Delsarte–Yudin bounds for 34 particles on the sphere S⁵ with the flat-topped repulsion exp(−r³)

N = 34 classical particles lie on the unit sphere in ℝ⁶, and r is the chord between two. The energy E sums exp(−r³) over all 561 pairs, and E₀ is its minimum. Particles may coincide.

Bounds are rounded outwards (lower ones down, upper ones up). Gaps and the slack on the trial come from the printed bounds, and shares of the slack are rounded so that they add up.

Write exp(−r³) as f(t), with t = x·y = 1 − r²/2. The zonal polynomials of S⁵ are P₁ = t, P₂ = (6t² − 1)/5, P₃ = (8t³ − 3t)/5, P₄ = (80t⁴ − 48t² + 3)/35, P₅ = (24t⁵ − 20t³ + 3t)/7, … By the addition theorem, each structure factor S_k = 1 + (1/17) Σ_pairs P_k(t) is a sum of squares. For h = Σ c_k P_k,
E = 578 c₀ − 17 h(1) + Σ_pairs (f − h) + 17 Σ_(k≥1) c_k S_k,
so E₀ ≥ 578 c₀ − 17 h(1) if h ≤ f and c₁, c₂, … ≥ 0. Numerically f = 0.144 + 0.398 P₁ + 0.428 P₂ + 0.200 P₃ − 0.0159 P₄ − 0.0775 P₅ − 0.0492 P₆ + … The negative P₄ term rules out h = f.

Linear programs find h, and interval arithmetic proves h ≤ f. The dual optimum (uncertified) gives a particle w partners at each contact point t, and its first negative S_k shows the least degree worth trying next.
degree | t (w) with w ≥ 0.01 | f(t) | lower bound | next S_k ≤ −0.002 (k ≤ 14) | seconds
1 | −0.03 (33) | 0.052 | 29.1 | S₂ = −5.6 | 0.06
2 | −1 (4.3), 0.115 (28.7) | 0.0003, 0.095 | 46.2 | S₃ = −5.2 | 0.06
3 | −0.685 (6.9), 0.101 (24.9), 1 (1.2) | 0.002, 0.09, 1 | 58.46 | – | 0.05

The best of 300 descents puts the particles on 19 sites, to within r = 0.02: 15 sites holding 2 and 4 sites holding 1. Between sites t runs from −0.858 to 0.342. Its S_k start 0.0024, 0.017, 0.11, 2.4, 3.4, 1.4. Its verified energy gives 58.46 ≤ E₀ ≤ 59.67. Random positions average 80.71, so the correlation energy (the amount that the upper bound saves) is 21.04. Relative to the correlation energy, the gap is 145% at degree 1, 64% at 2 and 5.8% at 3.

A short certificate is exactly
h = 0.13049 + 0.3566 P₁ + 0.3618 P₂ + 0.1511 P₃,
with h ≤ f proved on 20 subintervals. It has h(1) = 0.99999 against f(1) = 1, so E₀ ≥ 58.42. Its slack on the trial is 1.25. From unrounded values, the S_k supply 32.4% of that, including S₂ (8.4%) and S₃ (22.8%). The table shares out the rest, assigning the trial's pairs to the nearest local minimum of f − h.
t | P₁, P₂, P₃ | f | h | pairs | share of slack
−0.684 | −0.684, 0.361, −0.102 | 0.00207 | 0.00198 | 144 | 13.8%
0.101 | 0.101, −0.188, −0.059 | 0.08973 | 0.08967 | 402 | 53.8%
1 | 1, 1, 1 | 1.00000 | 0.99999 | 15 | under 0.1%

The same h gives E₀ ≥ 0.065245N² − 0.499995N for every N.
N | lower | trial's sites × occupancy | upper
32 | 50.81 | 11×2 + 10×1 | 52.11
33 | 54.55 | 14×2 + 5×1 | 55.67
34 | 58.42 | 15×2 + 4×1 | 59.67
35 | 62.42 | 15×2 + 5×1 | 63.74
36 | 66.55 | 16×2 + 4×1 | 67.88

Must particles come close? If all pairs have r ≥ r₀, h ≤ f is only needed there, and degree 14 gives E ≥ 59.04 for r₀ = 0.2, E ≥ 59.58 for r₀ = 0.3 and E ≥ 60.13 for r₀ = 0.4. The last exceeds the upper bound, so every ground state has a pair with r < 0.4.